Three different atoms in a one-dimensional trap

Atoms A, B and C of masses 4, 1 and 6 move on a continuous line, each in a harmonic trap with ħ = ω = 1. Pairs repel by gδ(x − x′), with g(AB) = 1, g(AC) = 1 and g(BC) = 5. E is the lowest level of odd parity of the internal motion, without the centre of mass's ½.

Bounds are rounded outwards (lower ones down, upper ones up). Gaps come from the printed numbers.

In mass-scaled coordinates this is a plane oscillator, where a pair of reduced mass μ makes a δ line of strength γ = g√μ: 1√(4/5) = 0.89443 for AB, 1√(12/5) = 1.5492 for AC and 5√(6/7) = 4.6291 for BC. Each ordering fills a wedge of angle φ, with cos²φ = (4/5) × (12/5)/4² = 3/25 (69.73°) for BAC, cos²φ = (4/5) × (6/7)/1² = 24/35 (34.10°) for ABC and cos²φ = (12/5) × (6/7)/6² = 2/35 (76.17°) for ACB. Free levels are 2, 2, 4, 4, 4, 4, 6, 6, …, and hard cores on all three pairs give 1 + 180°/76.17° in ACB, so 2 ≤ E ≤ 3.364.

In the free states with (1, 0) and (0, 1) quanta along and across AB, √π V = 0.89443 × [[1, 0], [0, 0]] + 1.5492 × [[3/25, 0.3250], [0.3250, 22/25]] + 4.6291 × [[24/35, −0.4642], [−0.4642, 11/35]] ≈ [[4.255, −1.645], [−1.645, 2.818]], with eigenvalues 1.741 and 5.332, so first order estimates 2 + 1.741/√π = 2.982.

Weinstein weakens each line by letting it act on only n Hermite modes. With G their free resolvent, each negative eigenvalue of 1/γ + G(ε) is a level lifted above ε. Take ε = 2.63 and the mode x exp(−x²/2), which leaves 1.13 for the motion across. On one line G = Γ(−0.315)/2Γ(0.185) = −0.4211. Between lines whose directions differ by θ, √π G = Σⱼ C(2j, j) 4⁻ʲ cos²ʲ⁻¹θ (cos²θ − 2j sin²θ)/(2j + 2 − ε):
AB and AC, θ = 69.73°: √(3/25) × [−1/0.63 − (41/50)/1.37 − (153/1000)/3.37 − 0.0232/5.37 − 0.00327/7.37 + …], so the whole series gives G = −0.4370
AB and BC, θ = 34.10°: √(24/35) × [−1/0.63 + (1/35)/1.37 − (36/245)/3.37 − (216/1225)/5.37 − 0.161/7.37 + …], so G = −0.7970
AC and BC, θ = 180° − 76.17°: −√(2/35) × [−1/0.63 − (32/35)/1.37 − (39/490)/3.37 − (1/175)/5.37 − 0.000382/7.37 + …], so G = 0.3074.
On AB, AC and BC, 1/γ + G = [[1.1180 − 0.4211, −0.4370, −0.7970], [−0.4370, 0.6455 − 0.4211, 0.3074], [−0.7970, 0.3074, 0.2160 − 0.4211]], with eigenvalues −0.673, −0.014 and 1.40. Of two free levels under 2.63, none can stay, so E ≥ 2.63. At 2.68, [[0.772, −0.419, −0.743], [−0.419, 0.300, 0.295], [−0.743, 0.295, −0.130]] lifts one of two, too few.

Rayleigh–Ritz with polynomials in each wedge's polar coordinates gives upper bounds. Gaps are relative to the shift from 2, about 0.640.
n | trial functions | lower | upper | gap | time
1 | 6 | 2.63 | 2.74 | 17% | 70 ms
2 | 18 | 2.6398 | 2.6414 | 0.25% | 0.13 s
4 | 60 | 2.640134 | 2.640193 | 0.0092% | 0.17 s
8 | 126 | 2.6401807 | 2.6401901 | 0.0015% | 0.23 s
16 | 270 | 2.6401884 | 2.6401901 | 0.00027% | 0.40 s
32 | 432 | 2.64018972 | 2.64019002 | 4.7×10⁻⁵% | 1.2 s
So 2.64018972 ≤ E ≤ 2.64019002. Eight modes give 2.427 without AB (whose trial ⟨V⟩ is 0.095), 2.086 without AC (whose trial ⟨V⟩ is 0.303) and 2.258 without BC (whose trial ⟨V⟩ is 0.003).

The same methods enclose the other low levels of this symmetry.
level | free | bounds (lower at n = 8) | all cores hard
second | 2 | [3.053078, 3.053106] | 1 + 180°/69.73° ≈ 3.581 in BAC
third | 4 | [4.523133, 4.523139] | 3 + 180°/76.17° ≈ 5.363 in ACB
fourth | 4 | [4.563626, 4.563653] | 3 + 180°/69.73° ≈ 5.581 in BAC
fifth | 4 | [4.973215, 4.973271] | 1 + 360°/76.17° ≈ 5.726 in ACB
sixth | 4 | [5.053431, 5.053479] | 1 + 360°/69.73° ≈ 6.163 in BAC

Scaling all couplings:
g(AB), g(AC), g(BC) | lower at n = 16 | upper
0.1, 0.1, 0.5 | 2.0936143 | 2.0936144
0.5, 0.5, 2.5 | 2.3908443 | 2.3908447
2, 2, 10 | 2.9216695 | 2.9216740
10, 10, 50 | 3.2921278 | 3.2921373